Glauber dynamics of the Ising model with mixed couplings in a field on the tetragonal lattice

Every site of the tetragonal lattice (each site has 4 in-plane bonds and 2 interlayer bonds) has a spin + or −. A configuration's weight has a factor 3/4 per in-plane bond with equal spins, 2 per interlayer bond with equal spins and 3 per +. At rate 1 each site is redrawn given the rest. Bound the generator's least nonzero decay rate Δ, for all large periodic systems whose sides are multiples of 6 cells.

All bounds and ranges are rounded outwards (lower limits down, upper ones up). The percentage width comes from the printed bounds.

Dobrushin's bound. A one-site difference between two coupled copies heals at rate 1. It spreads to a neighbour no faster than its influence, the total variation by which it changes that neighbour's law. So Δ ≥ 1 − Σ influence. Throughout, outside neighbours are treated as independent, even if shared or adjacent, which only adds cases. A site's law, as one neighbour (the partner) changes, with one row for each value of its odds:
other neighbours | odds +:− without the partner | P(+) if the partner is +, − | influence (decimals rounded up)
in-plane bond (largest only):
in-plane +++, interlayer ++ | 81:16 | 243/307, 27/31 | 756/9517
in-plane +++, interlayer +− | 81:64 | 243/499, 27/43 | 0.1410
in-plane +++, interlayer −− | 81:256 | 243/1267, 27/91 | 0.1050
in-plane ++−, interlayer +− | 9:4 | 27/43, 3/4 | 21/172
in-plane ++−, interlayer −− | 9:16 | 27/91, 3/7 | 12/91
in-plane +−−, interlayer +− | 4:1 | 3/4, 16/19 | 7/76
in-plane +−−, interlayer −− | 1:1 | 3/7, 4/7 | 1/7
in-plane −−−, interlayer −− | 16:9 | 4/7, 64/91 | 12/91
interlayer bond (largest only):
in-plane ++++, interlayer + | 243:128 | 243/307, 243/499 | 0.3046
in-plane ++++, interlayer − | 243:512 | 243/499, 243/1267 | 0.2952
in-plane +++−, interlayer + | 27:8 | 27/31, 27/43 | 324/1333
in-plane +++−, interlayer − | 27:32 | 27/43, 27/91 | 1296/3913
in-plane ++−−, interlayer + | 6:1 | 12/13, 3/4 | 9/52
in-plane ++−−, interlayer − | 3:2 | 3/4, 3/7 | 9/28
in-plane +−−−, interlayer − | 8:3 | 16/19, 4/7 | 36/133
in-plane −−−−, interlayer − | 128:27 | 256/283, 64/91 | 0.2013
With the largest influences rounded up, 1 − (4·1/7 + 2·0.3313) is about −0.23, so it fails.

Pairs. Minus the generator is a sum H of projectors hₓ = 1 − (conditional average over site x), which commute unless adjacent, so H² ≥ H + Σ{h,h′} over bonds. Also {h,h′} ≥ −c(h + h′), with c the two sites' maximal correlation given the rest. The largest distinct values:
bond | their odds without each other | joint weights | c²
in-plane | 1:1, 1:1 | [[3,4], [4,3]] | 7²/(7·7·7·7) = 1/49
interlayer | 27:32, 27:32 | [[729,432], [432,1024]] | 559872²/(1161·1456·1161·1456) = 0.1097
So the largest c on each bond equals the largest influence, and this gains nothing on Dobrushin.

Clusters. A semidefinite program shares the products in H² among the bonds and the connected sets of k sites, so that each set's Σb{h,h′} + Σah is ≥ 0 for every boundary. Then Δ ≥ 1 − Σa, summed over the sets that contain a site.
k | shapes | boundary cases | Δ ≥ (each a constant) | Δ ≥ (each a depends on the neighbours) | unknowns in the latter | seconds
2 | 2 | 133 | fails (≈ −0.23) | none | 44 | 0.1
3 | 3 | 2070 | fails (≈ −0.17) | 0.0548 | 213 | 10
Without the positive products of non-neighbours, k = 3 gives 0.0213.

Upper bound. Δ ≤ ⟨H²⟩/⟨H⟩ for any test function. Take Σεₓuₓ, with u = 1, −1 on +, − and ε changing sign across in-plane bonds only. With dₓ = hₓuₓ, the ratio is 1 + 2Σ_bonds Re(ε*ε′)⟨dd′⟩/Σ_sites |ε|²⟨d²⟩. Each average lies between its extremes over all boundary conditions of a surrounding patch:
patch | ⟨d²⟩ | ⟨dd′⟩ in-plane | ⟨dd′⟩ interlayer | Δ ≤
12 sites (0.08 s) | 0.226 to 0.836 | 0.0105 to 0.0892 | −0.239 to −0.033 | 0.871
14 sites (0.1 s) | 0.243 to 0.828 | 0.0121 to 0.0888 | −0.238 to −0.034 | 0.860
20 sites (5 s) | 0.317 to 0.805 | 0.0173 to 0.0879 | −0.235 to −0.041 | 0.813
Per cell, the last is 1 + (−4·0.0173 − 2·0.041)/(0.805). So 0.0548 ≤ Δ ≤ 0.813, a width of 93% of the upper bound.